Casimir bounds for spins 3/2 on a polyhedron of 2 triangles, 4 quadrilaterals, 2 pentagons and 3 hexagons

All 16 sites have spin s = 3/2. H = Σ J Sᵢ·Sⱼ over 25 bonds:
J = 1 on the path 1–2–…–16, 1–3, 1–5, 2–14, 3–15, 4–8, 6–13, 7–10, 9–11, 9–16, 12–16
Bound E₀, the lowest of its 4.3×10⁹ energies, by splitting H into solvable pieces.

Bounds are rounded outwards (lower ones down, upper ones up). Gaps, the slack and its shares come from the printed numbers.

If H is a sum of pieces, E₀ is at least the sum of their lowest eigenvalues. S(A) sums the spins on the sites A, so S(A)² = Σ s(s+1) + 2Σ Sᵢ·Sⱼ. Two such spins of sizes a and b, coupled to c (written a ⊗ b → c), have S(A)·S(B) = [c(c+1) − a(a+1) − b(b+1)]/2. Images are under the 4 symmetries generated by (1 2)(4 15)(5 14)(6 13)(7 12)(8 16)(10 11) and (1 10)(2 11)(3 9)(4 8)(5 7)(12 14)(15 16).

Minimizing each bond, E₀ ≥ −25×(3/2)×(3/2 + 1) = −93.75. That would need S₃·S(1,2,4,15) = −4×3.75 = −15, below its minimum −10.5.

A star is a site with some of its neighbours. A linear program shares the couplings among stars:
  0.5 S₃·S(1,2,4,15) ≥ −0.5×(3/2)×(6 + 1) = −5.25; likewise S₉·S(8,10,11,16)
  0.5 S₁·S(2,3,5) ≥ −0.5×(3/2)×(9/2 + 1) = −4.125; likewise S₂·S(1,3,14), S₁₀·S(7,9,11) and S₁₁·S(9,10,12)
  0.5 S₄·S(3,5,8) ≥ −0.5×(3/2)×(9/2 + 1) = −4.125; likewise S₈·S(4,7,9), S₁₅·S(3,14,16) and S₁₆·S(9,12,15)
  0.5 S₅·S(1,4,6) ≥ −0.5×(3/2)×(9/2 + 1) = −4.125; likewise S₇·S(6,8,10), S₁₂·S(11,13,16) and S₁₄·S(2,13,15)
  0.5 S₆·S(5,7,13) ≥ −0.5×(3/2)×(9/2 + 1) = −4.125; likewise S₁₃·S(6,12,14)
Pairs in several pieces get their full J: 2×0.5 = 1 on 1–2, 1–3, 1–5, 3–4, 4–5, 4–8, 5–6, 6–13 (and pairs equivalent by symmetry). So E₀ ≥ −2×5.25 − 4×4.125 − 4×4.125 − 4×4.125 − 2×4.125 = −68.25. No weights do better: ⟨Sᵢ·Sⱼ⟩ = −3.75 on 1–2; −2.25 on 1–3, 1–5, 4–8, 6–13; −3 on 3–4, 4–5, 5–6 (and images) obeys all such inequalities at this energy. But it makes S(1,2,3)² = 11.25 + 2×(−3.75 − 2×2.25) = −5.25, below its minimum 0.75.

Adding triangles:
  S₅·S(1,4,6) ≥ −(3/2)×(9/2 + 1) = −8.25; likewise S₇·S(6,8,10), S₁₂·S(11,13,16) and S₁₄·S(2,13,15)
  0.5 S(1,2,3)² ≥ 0.5×(1/2)×(3/2) = 0.375; likewise S(9,10,11)²
  0.5 S₃·S(4,15) ≥ −0.5×(3/2)×(3 + 1) = −3; likewise S₉·S(8,16)
  0.5 S₄·S(3,8) ≥ −0.5×(3/2)×(3 + 1) = −3; likewise S₈·S(4,9), S₁₅·S(3,16) and S₁₆·S(9,15)
  S₆·S₁₃ ≥ −(3/2)×(3/2 + 1) = −3.75
Pairs in several pieces get their full J: 2×0.5 = 1 on 3–4, 4–8 (and pairs equivalent by symmetry). Subtract the squares' s(s+1) terms, 3×3.75 = 11.25. So E₀ ≥ −4×8.25 + 2×0.375 − 2×3 − 4×3 − 3.75 − 11.25 = −65.25. Bicliques such as S(1,4)·S(3,5) gain nothing.

Any state's mean energy bounds E₀ from above. A collinear state with 2, 4, 5, 7, 9, 11, 13, 15 down frustrates 1–3, 4–5, 9–11, 12–16 and gives −21×2.25 + 4×2.25 = −38.25. In a coupled state Sᵢ acts as gᵢS(A) (projection theorem), with g = 1 at first. Joining A to B adds the energy K times the product S(A)·S(B), where K = Σ J gᵢgⱼ over the bonds between them:
  Align S(1,4) to 3: g = 1/2.
  Align S(3,8) to 3: g = 1/2.
  Align S(7,13) to 3: g = 1/2.
  Align S(9,15) to 3: g = 1/2.
  Align S(10,14) to 3: g = 1/2.
  Align S(11,16) to 3: g = 1/2.
  S(1,4) with S₅, 3 ⊗ 3/2 → 3/2: product (3.75 − 12 − 3.75)/2 = −6, K = 2×1×(1/2) = 1, energy −6; g scales by (12 − 6)/3.75 = 8/5 and −3/5.
  S₆ with S(7,13), 3/2 ⊗ 3 → 3/2: product (3.75 − 3.75 − 12)/2 = −6, K = 2×1×(1/2) = 1, energy −6; g scales by (3.75 − 6)/3.75 = −3/5 and 8/5.
  S(1,4,5) with S(3,8), 3/2 ⊗ 3 → 3/2: product (3.75 − 3.75 − 12)/2 = −6, K = 3×1×(1/2)×(4/5) = 1.2, energy −7.2; g scales by (3.75 − 6)/3.75 = −3/5 and 8/5.
  S(11,16) with S₁₂, 3 ⊗ 3/2 → 3/2: product (3.75 − 12 − 3.75)/2 = −6, K = 2×1×(1/2) = 1, energy −6; g scales by (12 − 6)/3.75 = 8/5 and −3/5.
  S(9,15) with S(11,12,16), 3 ⊗ 3/2 → 3/2: product (3.75 − 12 − 3.75)/2 = −6, K = 3×1×(1/2)×(4/5) = 1.2, energy −7.2; g scales by (12 − 6)/3.75 = 8/5 and −3/5.
  S₂ with S(6,7,13), 3/2 ⊗ 3/2 → 3: product (12 − 3.75 − 3.75)/2 = 2.25, K = 0, energy 0; g scales by 1/2 and 1/2.
  S(2,6,7,13) with S(9,11,12,15,16), 3 ⊗ 3/2 → 9/2: product (24.75 − 12 − 3.75)/2 = 4.5, K = 1×(9/25)×(2/5) = 0.144, energy 0.648; g scales by (12 + 4.5)/24.75 = 2/3 and 1/3.
  S(1,3,4,5,8) with S(2,6,7,9,11,12,13,15,16), 3/2 ⊗ 9/2 → 3: product (12 − 3.75 − 24.75)/2 = −8.25, K = 1×(−12/25)×(1/3) + 1×(1/3)×(4/5) + 3×1×(4/15)×(4/5) + 1×(−1/5)×(9/25) = 253/375, energy −5.566; g scales by (3.75 − 8.25)/12 = −3/8 and 11/8.
  S(1…9,11,12,13,15,16) with S(10,14), 3 ⊗ 3 → 0: product (0 − 12 − 12)/2 = −12, K = 1×(11/24)×(1/2) + 4×1×(11/30)×(1/2) + 1×(−11/50)×(1/2) = 0.8525, energy −10.23.
So E₀ ≤ −3×6 − 2×7.2 + 0.648 − 5.566 − 10.23 = −47.548, with S = 0.

method | certified E₀ | relative gap to −54.475
25 bonds | ≥ −93.750 | 72%
+ 78 stars | ≥ −68.250 | 25%
+ 2 triangles | ≥ −65.250 | 20%
+ 4 bicliques | ≥ −65.250 | 20%
+ mixtures of S(A)², S(B)², S(A)·S(B) on pairs, ≤ 6 connected sites, stars or bicliques (0.4 s) | ≥ −61.342 | 13%
SDP, ⟨O†O⟩ ≥ 0 for O linear in the spins (36 moments, <0.1 s) | ≥ −74.764 | 37%
SDP, O quadratic (1920 moments, 5 s) | ≥ −55.888 | 2.6%
collinear | ≤ −38.250 | 30%
coupled | ≤ −47.548 | 13%
matrix-product state (80 multiplets kept, S = 0, 3 s) | ≤ −54.475 | 0

Uncertified ⟨Sᵢ·Sⱼ⟩, averaged over images, in the matrix-product state (coupled state in brackets): −1.40 (1.32) on 1–2, −1.42 (−2.30) on 1–3, −2.86 (−2.74) on 1–5, −2.57 (−2.08) on 3–4, −2.04 (−2.49) on 4–5, −2.44 (−2.40) on 4–8, −2.13 (−0.99) on 5–6, −2.70 (−3.00) on 6–13. The last split's slack, −54.475 + 65.25 = 10.775, divides among its pieces by how far their means in that state (from unrounded correlations) exceed their minima:
piece | mean | minimum | share with images
S₅·S(1,4,6) | −7.03 | −8.25 | 45%
0.5 S(1,2,3)² | 1.38 | 0.375 | 19%
0.5 S₄·S(3,8) | −2.51 | −3 | 18%
S₆·S₁₃ | −2.7 | −3.75 | 10%
0.5 S₃·S(4,15) | −2.57 | −3 | 8%